Uncertainty principles compared for a three-term power-law potential in two dimensions

(a) A particle in two dimensions has H = −∇² + V with V = r⁴/2 + r³ − 6/r (ħ²/2m = 1). E₀ is its lowest energy with angular momentum ℓ = 1. Find which inequalities for the kinetic energy T bound E₀, and how well.
(b) As in (a), with V = r⁴/2 + 2r³ − 6/r.

Bounds are rounded outwards (lower ones down, upper ones up). Gaps and percentages come from the rounded numbers as printed.

(a) Writing ψ = re^(iθ)f(r) makes f a radial function in 4 dimensions, with ∇²f = f″ + 3f′/r and weight r³.

The radial field r^q has divergence (q + 3)r^(q − 1), so Cauchy–Schwarz gives 4T⟨r^(2q)⟩ ≥ (q + 3)²⟨r^(q − 1)⟩². The power means ⟨r^k⟩^(1/k) grow with k.

Hardy, q = −1. T ≥ ⟨1/r²⟩, so H ≥ U = r⁴/2 + r³ − 6/r + 1/r², and
  r²(U + 9) = r⁶/2 + r⁵ + 9r² − 6r + 1 = 9(r − 1/3)² + r⁶/2 + r⁵ ≥ 0
gives E₀ ≥ −9.

Coulomb, q = 0. With s = 1/⟨1/r⟩, T ≥ 9/(4s²), while ⟨r⁴⟩ ≥ s⁴, ⟨r³⟩ ≥ s³ and ⟨1/r⟩ = 1/s. So ⟨H⟩ ≥ F = s⁴/2 + s³ − 6/s + 9/(4s²), and
  s²(F + 29/8) = s⁶/2 + s⁵ + 29s²/8 − 6s + 9/4 = (s − 2/3)²(s⁴/2 + 5s³/3 + 117s²/64 + 27s/16 + 81/16) + 11s⁴/64 + s³/108 ≥ 0
gives E₀ ≥ −29/8 > −3.63.

Heisenberg, q = 1. With s = √⟨r²⟩, T ≥ 4/s². But ⟨1/r⟩ ≥ 1/s points the wrong way for −6/r, so the minimum of s⁴/2 + s³ − 6/s + 4/s², about −0.6730, is not shown to be a bound. Numerically it lies above E₀.

Sharing T. A share α holds off the attraction, as αT − 6⟨1/r⟩ ≥ −4/α by q = 0, and the rest uses q = 1, with s = √⟨r²⟩ and T ≥ 4/s². The best share is near 0.81. For α = 3/4 the rest is at least F = s⁴/2 + s³ + 1/s², and
  s²(F − 9/4) = s⁶/2 + s⁵ − 9s²/4 + 1 = (s − 5/6)²(s⁴/2 + 11s³/6 + 65s²/24 + 175s/54 + 701/2592) + (s − 1555/1728)² + 7159/2985984 ≥ 0
gives E₀ ≥ −16/3 + 9/4 = −37/12 > −3.09.

Upper bound. The mean energy of any trial state is at least E₀. The state f = e^(−ar) has ⟨rⁿ⁺¹⟩/⟨rⁿ⟩ = (n + 4)/(2a), and kinetic energy a². So ⟨H⟩ = a² + 105/(4a⁴) + 15/a³ − 4a, which has a minimum near a = 2.74, and a = 3 gives E₀ ≤ 9 + 35/108 + 5/9 − 12 = −229/108 < −2.12.

A more flexible state does better. Take f = (1 + 5r/2)φ with φ = e^(−7r/2), so that f′/φ = −35r/4 − 1. Averaging over the normalized φ², ⟨rⁿ⁺¹⟩/⟨rⁿ⟩ = (n + 4)/7, so ⟨1/r⟩ = 7/3, ⟨r⟩ = 4/7, ⟨r²⟩ = 20/49, ⟨r³⟩ = 120/343, ⟨r⁴⟩ = 120/343, ⟨r⁵⟩ = 960/2401 and ⟨r⁶⟩ = 8640/16807. Then
  norm = ⟨25r²/4 + 5r + 1⟩ = 125/49 + 20/7 + 1 = 314/49
  kinetic = ⟨1225r²/16 + 35r/2 + 1⟩ = 125/4 + 10 + 1 = 169/4
  potential = ⟨25r⁶/8 + 35r⁵/4 + 11r⁴/2 + r³ − 75r/2 − 30 − 6/r⟩ = 27000/16807 + 1200/343 + 660/343 + 120/343 − 150/7 − 30 − 14 = −975638/16807
and E₀ ≤ (169/4 − 975638/16807)/(314/49) < −2.46.

So −3.09 ≤ E₀ ≤ −2.46, a gap of 9.3% of the kinetic energy (6.74). Numerically (uncertified) E₀ ≈ −2.564. On the same scale the lower bounds −9.00, −3.63 and −3.09 miss it by 95%, 16% and 7.8%, and the upper bounds −2.12 and −2.46 by 6.6% and 1.5%.

(b) Hardy, q = −1. T ≥ ⟨1/r²⟩, so H ≥ U = r⁴/2 + 2r³ − 6/r + 1/r², and
  r²(U + 9) = r⁶/2 + 2r⁵ + 9r² − 6r + 1 = 9(r − 1/3)² + r⁶/2 + 2r⁵ ≥ 0
gives E₀ ≥ −9.

Coulomb, q = 0. With s = 1/⟨1/r⟩, T ≥ 9/(4s²), while ⟨r⁴⟩ ≥ s⁴, ⟨r³⟩ ≥ s³ and ⟨1/r⟩ = 1/s. So ⟨H⟩ ≥ F = s⁴/2 + 2s³ − 6/s + 9/(4s²), and
  s²(F + 27/8) = s⁶/2 + 2s⁵ + 27s²/8 − 6s + 9/4 = (s − 2/3)²(s⁴/2 + 8s³/3 + 10s²/3 + 88s/27 + 1451/648) + 4(s − 241/432)² + 463/46656 ≥ 0
gives E₀ ≥ −27/8 > −3.38.

Heisenberg, q = 1. With s = √⟨r²⟩, T ≥ 4/s². But ⟨1/r⟩ ≥ 1/s points the wrong way for −6/r, so the minimum of s⁴/2 + 2s³ − 6/s + 4/s², about −0.04169, is not shown to be a bound. Numerically it lies above E₀.

Sharing T. A share α holds off the attraction, as αT − 6⟨1/r⟩ ≥ −4/α by q = 0, and the rest uses q = 1, with s = √⟨r²⟩ and T ≥ 4/s². The best share is near 0.76. For α = 3/4 the rest is at least F = s⁴/2 + 2s³ + 1/s², and
  s²(F − 11/4) = s⁶/2 + 2s⁵ − 11s²/4 + 1 = s(s − 3/4)²(s³/2 + 11s²/4 + 123s/32 + 135/32) + (725/512)(s − 243/290)² + 343/59392 ≥ 0
gives E₀ ≥ −16/3 + 11/4 = −31/12 > −2.59.

Upper bound. The state f = e^(−a²r²/2) has ⟨rⁿ⁺²⟩/⟨rⁿ⟩ = (n + 4)/(2a²) and ⟨r⟩ = 3√π/(4a), and kinetic energy 2a². So ⟨H⟩ = 2a² + 3/a⁴ + 15√π/(4a³) − 3√π·a, which has a minimum near a = 1.87, and a = 2 gives E₀ ≤ 8 + 3/16 + 15√π/32 − 6√π < −1.61.

A more flexible state does better. Take f = (1 + 4r)φ with φ = e^(−4r), so that f′/φ = −16r. Averaging over the normalized φ², ⟨rⁿ⁺¹⟩/⟨rⁿ⟩ = (n + 4)/8, so ⟨1/r⟩ = 8/3, ⟨r⟩ = 1/2, ⟨r²⟩ = 5/16, ⟨r³⟩ = 15/64, ⟨r⁴⟩ = 105/512, ⟨r⁵⟩ = 105/512 and ⟨r⁶⟩ = 945/4096. Then
  norm = ⟨16r² + 8r + 1⟩ = 5 + 4 + 1 = 10
  kinetic = ⟨256r²⟩ = 80
  potential = ⟨8r⁶ + 36r⁵ + 33r⁴/2 + 2r³ − 96r − 48 − 6/r⟩ = 945/512 + 945/128 + 3465/1024 + 15/32 − 48 − 48 − 16 = −101293/1024
and E₀ ≤ (80 − 101293/1024)/10 < −1.89.

So −2.59 ≤ E₀ ≤ −1.89, a gap of 9.4% of the kinetic energy (7.48). Numerically (uncertified) E₀ ≈ −1.998. On the same scale the lower bounds −9.00, −3.38 and −2.59 miss it by 94%, 18% and 7.9%, and the upper bounds −1.61 and −1.89 by 5.2% and 1.4%.